Casimir inequalities for a spin-½ Heisenberg strip with three sites, two pentagons and two hexagons per cell

Each cell n ∈ ℤ has spins aₙ, bₙ and cₙ of length ½ (ħ = 1), and

H = Σₙ [2 (aₙ·cₙ + aₙ·bₙ₊₁ + bₙ·cₙ₊₁) + bₙ·bₙ₊₁ + cₙ·aₙ₊₂].

Bound the ground-state energy per cell, e, in exact rationals by adding angular momenta.

Bounds and percentage ranges are rounded outwards (lower ends down, upper ends up), but a fraction's decimal after ≈ is rounded to the nearest. The gap and percentages come from the printed bounds.

Averaged over n, let x = ⟨aₙ·cₙ⟩, y = ⟨aₙ·bₙ₊₁ + bₙ·cₙ₊₁⟩/2, z = ⟨bₙ·bₙ₊₁⟩ and u = ⟨cₙ·aₙ₊₂⟩, so that e = 2x + 4y + z + u. A block here is two groups of spins, with one coupling inside each and one between them. The pairs in a group of total length A add up to [A(A + 1) − Σs(s + 1)]/2, and groups of lengths A ≥ B have a scalar product in [−B(A + 1), AB]. A block's lowest level, averaged over its images under the lattice's symmetries, is a linear inequality on the means, and a linear program combines these.

Single bonds give x ≥ −3/4, y ≥ −3/4, z ≥ −3/4 and u ≥ −3/4, so e ≥ −3/2 − 3 − 3/4 − 3/4 = −6.

Blocks of three spins:
- a₁·(c₁ + b₂) ≥ −½×(1 + 1), so x + y ≥ −1 (the last optimum had −3/2).
- c₁·(a₁ + a₃) ≥ −½×(1 + 1), so x + u ≥ −1 (was −3/2).
- b₂·(a₁ + c₃) ≥ −½×(1 + 1), so y ≥ −1/2 (was −3/4).
- b₂·(b₁ + b₃) ≥ −½×(1 + 1), so z ≥ −1/2 (was −3/4).
Then e = (x + y) + (x + u) + 3y + z ≥ −1 − 1 − 3/2 − 1/2 = −4. An optimal point is x = −1/2, y = −1/2, z = −1/2, u = −1/2.

Blocks of four spins:
- c₂·(b₁ + a₂ + a₄) ≥ −½×(3/2 + 1), so x + y + u ≥ −5/4 (was −3/2).
- b₂·(a₁ + b₁ + c₃) ≥ −½×(3/2 + 1), so 2y + z ≥ −5/4 (was −3/2).
Then e = (x + y) + (x + y + u) + (2y + z) ≥ −1 − 5/4 − 5/4 = −7/2 = −3.5. An optimal point is x = −7/12, y = −5/12, z = −5/12, u = −1/4. Such blocks of five or six gain nothing in x, y, z and u alone.

Bring in the uncoupled p = ⟨bₙ·aₙ₊₁ + cₙ·bₙ₊₁⟩/2, which must cancel in the end:
- (a₁ + c₁ + b₂)² ≥ 3/4 (spin ½ or more) puts its three pairs' sum at or above (3/4 − 3×3/4)/2, so x + y + p ≥ −3/4.
- With c₁ + a₃ of length 0 or 1, −2 b₂·(c₁ + a₃) + c₁·a₃ is at least 0 − 3/4 = −3/4 or −1 + 1/4 = −3/4, so u − 4p ≥ −3/4.
Then e = (2/3)(x + y + u) + (4/3)(x + y + p) + (2y + z) + (1/3)(u − 4p) ≥ −5/6 − 1 − 5/4 − 1/4 = −10/3 ≈ −3.3333. An optimal point is x = −1/3, y = −1/2, z = −1/4, u = −5/12, p = 1/12.

Bring in the uncoupled q = ⟨aₙ·aₙ₊₂ + cₙ·cₙ₊₂⟩/2 and r = ⟨aₙ·cₙ₊₂⟩, which must cancel in the end:
- With a₂ + c₂ of length 0 or 1, 2 (a₂ + c₂)·(b₁ + b₃ + a₄) + 5 a₂·c₂ is at least 0 − 15/4 = −15/4 or −5 + 5/4 = −15/4, so 5x + 4y + 2u + 4p + 2q ≥ −15/4.
- With a₁ + c₁ of length 0 or 1, −2 c₃·(a₁ + c₁) + a₁·c₁ is at least 0 − 3/4 = −3/4 or −1 + 1/4 = −3/4, so x − 2q − 2r ≥ −3/4.
- b₂·(a₁ + b₁ + b₃ + c₃) ≥ −½×(2 + 1), so y + z ≥ −3/4.
- (a₁ + b₂ + c₃)² ≥ 3/4 (spin ½ or more) puts its three pairs' sum at or above (3/4 − 3×3/4)/2, so 2y + r ≥ −3/4.
Then e = (1/3)(5x + 4y + 2u + 4p + 2q) + (1/3)(x − 2q − 2r) + (2/3)(y + z) + (1/3)(2y + z) + (2/3)(2y + r) + (1/3)(u − 4p) ≥ −5/4 − 1/4 − 1/2 − 5/12 − 1/2 − 1/4 = −19/6 ≈ −3.1667. An optimal point is x = −5/24, y = −1/2, z = −1/4, u = −1/2, p = 1/16, q = 1/48, r = 1/4.

All two-group blocks of up to six among nine consecutive spins (ordered a₁, b₁, c₁, a₂, …), with 16 unknowns, give e ≥ −3.0844 from 11 inequalities, a separate certificate that is not printed. The uncoupled p, q and r were picked with hindsight, by trying subsets of the means in this program's certificate.

From above, take products of blocks in which two groups at full length are coupled to their least total spin. The projection theorem gives the moments, and a bond between blocks has their product. Periods of 1, 2 and 3 cells were searched.
- Single spins, repeated every three cells: point a₁, c₂, a₃, b₃, c₃ up and b₁, c₁, a₂, b₂ down. Then x = (−2×1/4 + 1/4)/3 = −1/12, y = −1/4, z = (1/4 − 2×1/4)/3 = −1/12 and u = (−2×1/4 + 1/4)/3 = −1/12, so e ≤ −4/3 ≈ −1.3333.
- Pairs, repeated every three cells: couple a₁ with c₁ to a singlet, so that ⟨a₁·c₁⟩ = −3/4; likewise b₁ with c₂; likewise a₂ with b₃; likewise a₃ with c₃; point b₂ up. Then x = (−2×3/4 + 0)/3 = −1/2, y = (4×0 − 2×3/4)/6 = −1/4, z = 0 and u = 0, so e ≤ −2.
- Up to five spins, repeated every three cells: couple a₁ with c₁ to a singlet, so that ⟨a₁·c₁⟩ = −3/4; likewise b₁ with c₂; likewise a₂ with b₃; couple b₂ + a₃ (spin 1) with c₃ to total spin ½, pointing up, so that, for example, ⟨b₂·c₃⟩ = −1/2, ⟨bᶻ₂⟩ = 1/3 and ⟨cᶻ₃⟩ = −1/6. Then x = (−3/4 + 0 − 1/2)/3 = −5/12, y = (3×0 − 2×3/4 − 1/2)/6 = −1/3, z = 0 and u = 0, so e ≤ −13/6 ≈ −2.1667.

Numerically, locally translation-invariant density matrices on 11 spins certify e ≥ −2.722 (0.8 s for the best cluster tried), and a matrix-product state of bond dimension 32 certifies e ≤ −2.618 (2 s). The gap between the rational bounds −3.0844 (from all two-group blocks) and −13/6 is 0.918, about 35% of |e| ≈ 2.618. By the numerical bounds, the rational lower bound's own error is 39 to 51% of that gap.

The matrix-product state has x = −0.417, y = −0.425, z = −0.076, u = −0.007, p = 0.142, q = −0.087 and r = 0.153 (uncertified). Its excess over −19/6 is the sum of each inequality's slack times its multiplier:

inequality | slack | multiplier | product
5x + 4y + 2u + 4p + 2q ≥ −15/4 | 0.345 | 1/3 | 0.115
x − 2q − 2r ≥ −3/4 | 0.201 | 1/3 | 0.067
y + z ≥ −3/4 | 0.249 | 2/3 | 0.166
2y + z ≥ −5/4 | 0.324 | 1/3 | 0.108
2y + r ≥ −3/4 | 0.053 | 2/3 | 0.035
u − 4p ≥ −3/4 | 0.175 | 1/3 | 0.058

These products, from the rounded means, add up to 0.549.

With coupling J on the z and u bonds, e = 2x + 4y + Jz + Ju. Keep to coupled pairs. Other blocks can then be used too:
- c₂·(b₁ + a₄) ≥ −½×(1 + 1), so y + u ≥ −1.

J | optimal x, y, z, u | e ≥
0 to 2 | −1/2, −1/2, −1/4, −1/4 | −3 − (1/2)J
2 to 8 | −1/4, −1/4, −1/2, −3/4 | −3/2 − (5/4)J